Weighted Anderson clusters for a spin-½ Heisenberg strip with three sites and three triangles per cell

Each cell n ∈ ℤ has spins aₙ, bₙ and cₙ of length ½ (ħ = 1), and

H = Σₙ [aₙ·bₙ + aₙ·cₙ + cₙ·aₙ₊₁ + aₙ·aₙ₊₁ + 0.25 (bₙ·cₙ + cₙ·bₙ₊₁)].

Bound the ground-state energy per cell, e, by sharing each coupling among its copies in a finite cluster, equally and then optimally.

Gaps come from the printed, rounded bounds.

If the translates of K add up to H, then e is at least K's lowest level. All bounds are verified and rounded outwards. On the consecutive sites c₁, a₂, b₂, c₂, a₃ (written c₁…a₃), equal shares give

K = a₂·b₂ + a₂·c₂ + (1/2) (c₁·a₂ + c₂·a₃) + a₂·a₃ + (1/4) (b₂·c₂ + c₁·b₂).

The sectors of K begin at −1.186 for total spin ½ (5 multiplets), −1.096 for 3/2 (4) and 1.125 for 5/2 (1). The lowest is a root of 64λ³ + 136λ² + 62λ − 11. So e ≥ −1.186.

The lowest multiplet has ⟨c₁·a₂⟩ = −0.14 and ⟨c₂·a₃⟩ = −0.55. To first order, moving part of a positive coupling to a copy with a higher mean raises the level. Optimizing and rounding gives

K = a₂·b₂ + a₂·c₂ + 0.6 c₁·a₂ + 0.4 c₂·a₃ + a₂·a₃ + 0.25 b₂·c₂ + 0.25 c₁·b₂.

The sectors of K begin at −1.1582 for total spin ½, −1.146 for 3/2 and 1.125 for 5/2. So e ≥ −1.159. This cluster's −1.157 in the table below uses the shares before rounding.

Matrix-product states of bond dimension χ give e ≤ −0.985 (χ = 2), −1.0325 (χ = 4), −1.0350 (χ = 8) and −1.0351 (χ = 16 to 48). For 13 of the 27 clusters tried, picked by their results, the table has the lower bound with equal shares, that level's total spin, and the bound with optimized shares. A gap is the distance to −1.0351 as a fraction of |e| ≈ 1.0351.

cluster | spins | states | equal shares | total spin | gap | optimized | gap | time
c₁…a₃ | 5 | 32 | −1.186 | ½ | 15% | −1.157 | 12% | 0.01 s
a₁…c₂ | 6 | 64 | −1.350 | 0 | 30% | −1.155 | 12% | 0.02 s
a₁…a₃ | 7 | 128 | −1.263 | ½ | 22% | −1.065 | 2.9% | 0.03 s
c₁…a₄ | 8 | 256 | −1.172 | 1 | 13% | −1.060 | 2.4% | 0.1 s
a₁…c₃ | 9 | 512 | −1.185 | ½ | 14% | −1.057 | 2.1% | 0.2 s
a₁…a₄ | 10 | 1024 | −1.190 | 0 | 15% | −1.051 | 1.5% | 0.4 s
a₁…b₄ | 11 | 2048 | −1.109 | ½ | 7.1% | −1.049 | 1.3% | 0.7 s
b₁…c₄ | 11 | 2048 | −1.167 | ½ | 13% | −1.055 | 1.9% | 0.9 s
c₁…a₅ | 11 | 2048 | −1.157 | ½ | 12% | −1.048 | 1.2% | 0.5 s
a₁…c₄ | 12 | 4096 | −1.134 | 1 | 9.6% | −1.047 | 1.1% | 2 s
a₁…a₅ | 13 | 8192 | −1.147 | ½ | 11% | −1.0430 | 0.76% | 3 s
c₁…a₆ | 14 | 16384 | −1.133 | 1 | 9.5% | −1.0422 | 0.69% | 6 s
a₁…b₅ | 14 | 16384 | −1.089 | 1 | 5.2% | −1.0426 | 0.72% | 11 s

So −1.0422 ≤ e ≤ −1.0351. The lower bound comes from the row c₁…a₆, by a separate certificate that is not printed. Optimized, a₁…a₃ already beats the −1.089 of 14 spins with equal shares. The cluster b₁…c₄, which cuts a₁·b₁, a₁·c₁, a₁·a₂, c₀·b₁ on the left and c₄·a₅, a₄·a₅, c₄·b₅ on the right, leaves an optimized gap of 0.0199, which is 1.5 times the 0.0129 of c₁…a₅, which cuts a₁·c₁, a₁·a₂, b₁·c₁ on the left and a₅·b₅, a₅·c₅, a₅·a₆, c₄·b₅ on the right. On c₁…a₅ optimizing gains 0.109. With the rest kept equal, reweighting aₙ·bₙ, aₙ·cₙ, cₙ·aₙ₊₁ and aₙ·aₙ₊₁ alone recovers 96% of the unrounded gain; bₙ·cₙ and cₙ·bₙ₊₁ alone, 43% (separate gains need not add up).

On c₁…a₆, the rounded shares below, listed from left to right, prove e ≥ −1.0426. This cluster's −1.0422 in the table above uses the shares before rounding. At the optimum, some state of the lowest level gives all copies of a term one mean. The means are uncertified.

term | copies' means at equal shares | new shares | common mean at the optimum | trial state
aₙ·bₙ | −0.45, −0.41, −0.49, −0.69 | 0.03, 0.31, 0.44, 0.22 | −0.549 | −0.566
aₙ·cₙ | −0.36, −0.49, −0.42, 0.12 | 0.08, 0.34, 0.41, 0.17 | −0.228 | −0.250
cₙ·aₙ₊₁ | −0.36, 0.06, 0.09, −0.03, −0.72 | 0.02, 0.25, 0.43, 0.26, 0.04 | −0.231 | −0.250
aₙ·aₙ₊₁ | −0.19, −0.15, −0.13, −0.14 | 0.16, 0.4, 0.34, 0.1 | −0.103 | −0.058
bₙ·cₙ | 0.19, 0.21, 0.22, −0.15 | 0.01, 0.07, 0.12, 0.05 | 0.136 | 0.178
cₙ·bₙ₊₁ | 0.24, −0.25, −0.23, 0.001 | 0.01, 0.08, 0.12, 0.04 | 0.138 | 0.178

Periodic rings have the uncertified energies per cell −1.0330 for 3 cells (above [−1.0422, −1.0351]), −1.0393 for 4 (inside) and −1.035111 for 5 (inside).

With coupling J on bₙ·cₙ and cₙ·bₙ₊₁, the cluster c₁…a₃ has these rounded best shares. The upper bounds use χ ≤ 16.

J | equal-share bound | shares of cₙ·aₙ₊₁ | e ≥ | e ≤
0.125 | −1.169 | 0.512, 0.488 | −1.164 | −1.080
0.375 | −1.255 | 0.55, 0.45 | −1.251 | −1.036
0.5 | −1.354 | 0.5, 0.5 | −1.354 | −1.100
0.75 | −1.581 | 0.42, 0.58 | −1.576 | −1.259